Slowest relaxation of a stirred mixture of 4 species

N particles react by
A + C ⇌ 2B, k = 27 forward, 6 back
A + D ⇌ 2B, k = 27 forward, 3 back
2C ⇌ C + D, k = 2 forward, 4 back
2C ⇌ 2D, k = 1 forward, 4 back
C + D ⇌ 2D, k = 3 forward, 6 back
at rates k·nn′/N, or k·n(n − 1)/N for like reactants. Bound the master equation's least nonzero decay rate Δ, over all compositions, as N → ∞.

All bounds are rounded outwards (lower ones down, upper ones up). The percentage width comes from the printed bounds.

Write dp/dt = −Hp/N. Detailed balance holds at A:B:C:D = 1:3:2:1, so H is similar to a sum of positive terms hᵢⱼ, one for each pair of particles. It conserves n(B) + 2n(C) + 2n(D). Two particles: H = [[27,0,−12], [0,27,−6], [−27,−27,18]] on AC,AD,BB; H = [[6,−4,−8], [−4,7,−12], [−2,−3,20]] on CC,CD,DD; and H = 0 on any other pair. So a pair term has norm 45.

Upper bounds. The fractions obey a′ = −27ac − 27ad + 9b², b′ = 54ac + 54ad − 18b², c′ = −27ac + 6b² − 4c² + cd + 14d², d′ = −27ad + 3b² + 4c² − cd − 14d². Near an equilibrium, linear observables are eigenfunctions up to an error of order 1/√N, so each nonzero eigenvalue x of the linearized dynamics is at least Δ. Among the species present, its matrix is minus the Jacobian. For absent species it is instead minus the rate matrix of one such particle in that background, which counts as lost when a reaction leaves two of them. A search for equilibria with low x gave these examples. By composition A:B:C:D,
1:0:0:0 has [[0,0,0,0], [0,0,0,0], [0,0,27,0], [0,0,0,27]], x²(x − 27)² = 0, so Δ ≤ 27.
0:0:2:1 has [[27,0,0,0], [0,0,0,0], [0,0,5,−10], [0,0,−5,10]], x²(x − 15)(x − 27) = 0, so Δ ≤ 15.
1:3:2:1 has [[81,−54,27,27], [−162,108,−54,−54], [54,−36,42,−30], [27,−18,−15,57]]/7, x²(7x − 72)(7x − 216) = 0, so Δ ≤ 72/7.
1:6:8:4 has [[324,−108,27,27], [−648,216,−54,−54], [216,−72,87,−120], [108,−36,−60,147]]/19, x²(19x − 207)(19x − 567) = 0, so Δ ≤ 207/19.

Lower bounds. H² sums products of pair terms that coincide (≥ 0), share one particle (T) or are disjoint (R ≥ 0). If T + tR ≥ κH for n particles and some fixed t, averaging over the n-subsets of N particles gives T + tR(n − 3)/(N − 3) ≥ κH(N − 2)/(n − 2). For large N the left side is at most H², so Δ ≥ κ/(n − 2). For n = 3, κ is the least generalized eigenvalue away from the zero mode. On the classes of connected states on which H acts:
AAC,AAD,ABB: H = [[54,0,−12], [0,54,−6], [−54,−54,18]], T = [[1458,0,−324], [0,1458,−162], [−1458,−1458,486]], (κ − 27)² = 0, κ = 27
ABC,ABD,BBB: H = [[27,0,−36], [0,27,−18], [−27,−27,54]], T = [[648,648,−1296], [324,324,−648], [−972,−972,1944]], κ(κ − 36) = 0, κ = 0
ACC,ACD,ADD,BBC,BBD: H = [[60,−4,−8,−12,0], [−4,61,−12,−6,−12], [−2,−3,74,0,−6], [−54,−27,0,18,0], [0,−27,−54,0,18]], T = [[2106,−432,−864,−372,96], [−432,2214,−1296,−156,−336], [−216,−324,3618,42,−246], [−1674,−702,756,324,324], [216,−756,−2214,162,162]], (κ − 27)(83κ³ − 5427κ² − 24138κ + 4339008) = 0, κ = −25.62
BCC,BCD,BDD: H = [[6,−4,−8], [−4,7,−12], [−2,−3,20]], T = [[0,0,0], [0,0,0], [0,0,0]], κ² = 0, κ = 0
CCC,CCD,CDD,DDD: H = [[18,−8,−8,0], [−12,20,−20,−24], [−6,−10,34,−36], [0,−2,−6,60]], T = [[264,−168,−96,480], [−252,474,−492,−720], [−72,−246,966,−2268], [60,−60,−378,2508]], 8κ³ − 645κ² + 15255κ − 105300 = 0, κ = 12.42
That proves nothing.
For n = 4, t = 1, κ is the least generalized eigenvalue away from the zero mode. On the worst classes of connected states on which H acts:
AACC,AACD,AADD,ABBC,ABBD,BBBB: H = [[114,−4,−8,−12,0,0], [−4,115,−12,−6,−12,0], [−2,−3,128,0,−6,0], [−108,−54,0,45,0,−72], [0,−54,−108,0,45,−36], [0,0,0,−27,−27,108]], T + R = [[10044,−864,−1728,−1344,96,864], [−864,10260,−2592,−642,−1308,864], [−432,−648,13068,42,−732,216], [−12096,−5778,1512,3726,2268,−7776], [432,−5886,−13176,1134,2592,−3888], [2916,2916,2916,−2916,−2916,9720]], κ = 6.029
ABCC,ABCD,ABDD,BBBC,BBBD: H = [[60,−4,−8,−36,0], [−4,61,−12,−18,−36], [−2,−3,74,0,−18], [−54,−27,0,54,0], [0,−27,−54,0,54]], T + R = [[3402,216,−864,−2412,288], [216,3186,0,−1116,−2304], [−216,0,4266,126,−1386], [−3618,−1674,756,2916,972], [216,−1728,−4158,486,2430]], (κ − 63)(83κ³ − 8415κ² + 171234κ + 1819584) = 0, κ = −7.586
ACCC,ACCD,ACDD,ADDD,BBCC,BBCD,BBDD: H = [[99,−8,−8,0,−12,0,0], [−12,101,−20,−24,−6,−12,0], [−6,−10,115,−36,0,−6,−12], [0,−2,−6,141,0,0,−6], [−81,−27,0,0,24,−4,−8], [0,−54,−54,0,−4,25,−12], [0,0,−27,−81,−2,−3,38]], T + R = [[7554,−1464,−1392,480,−888,192,192], [−2196,8088,−3732,−4608,−288,−828,576], [−1044,−1866,10848,−8100,180,−414,−1008], [60,−384,−1350,16602,24,78,−732], [−5994,−1296,1620,1296,864,180,−288], [1296,−3726,−3726,4212,180,738,216], [324,648,−2268,−9882,−72,54,1044]], κ = −2.326
That proves nothing.

Lower bounds on Δ as n grows. Knabe's version uses only the n-particle gap ε and the pair term's norm, and the other columns are κ/(n − 2):
n | largest matrix | gap ε of H ≥ | Knabe (ε − 45)/(n − 2) | t = 0 | t = 1 | t = 100 | seconds
3 | 5 | 9.72 | none | fails (≈ −26) | fails (≈ −26) | fails (≈ −26) | 0.02
4 | 7 | 18.91 | none | fails (≈ −5.8) | fails (≈ −3.8) | fails (≈ −3.8) | 0.03
5 | 9 | 30.08 | none | fails (≈ −0.11) | 2.33 | 9.23 | 0.06
7 | 15 | 51.33 | 1.266 | 3.89 | 5.87 | 9.53 | 0.1
10 | 26 | 82.63 | 4.70 | 5.68 | 7.65 | 9.76 | 0.2
15 | 51 | 134.3 | 6.86 | 6.78 | 8.71 | 9.94 | 0.4
25 | 126 | 237.2 | 8.35 | 7.52 | 9.40 | 10.07 | 2

So 10.07 ≤ Δ ≤ 72/7, a width of 2.1% of the upper bound. A worst state (uncertified) at n = 25, t = 100 has mean composition 12:41:30:17%, against 14:43:29:14% for the best equilibrium above.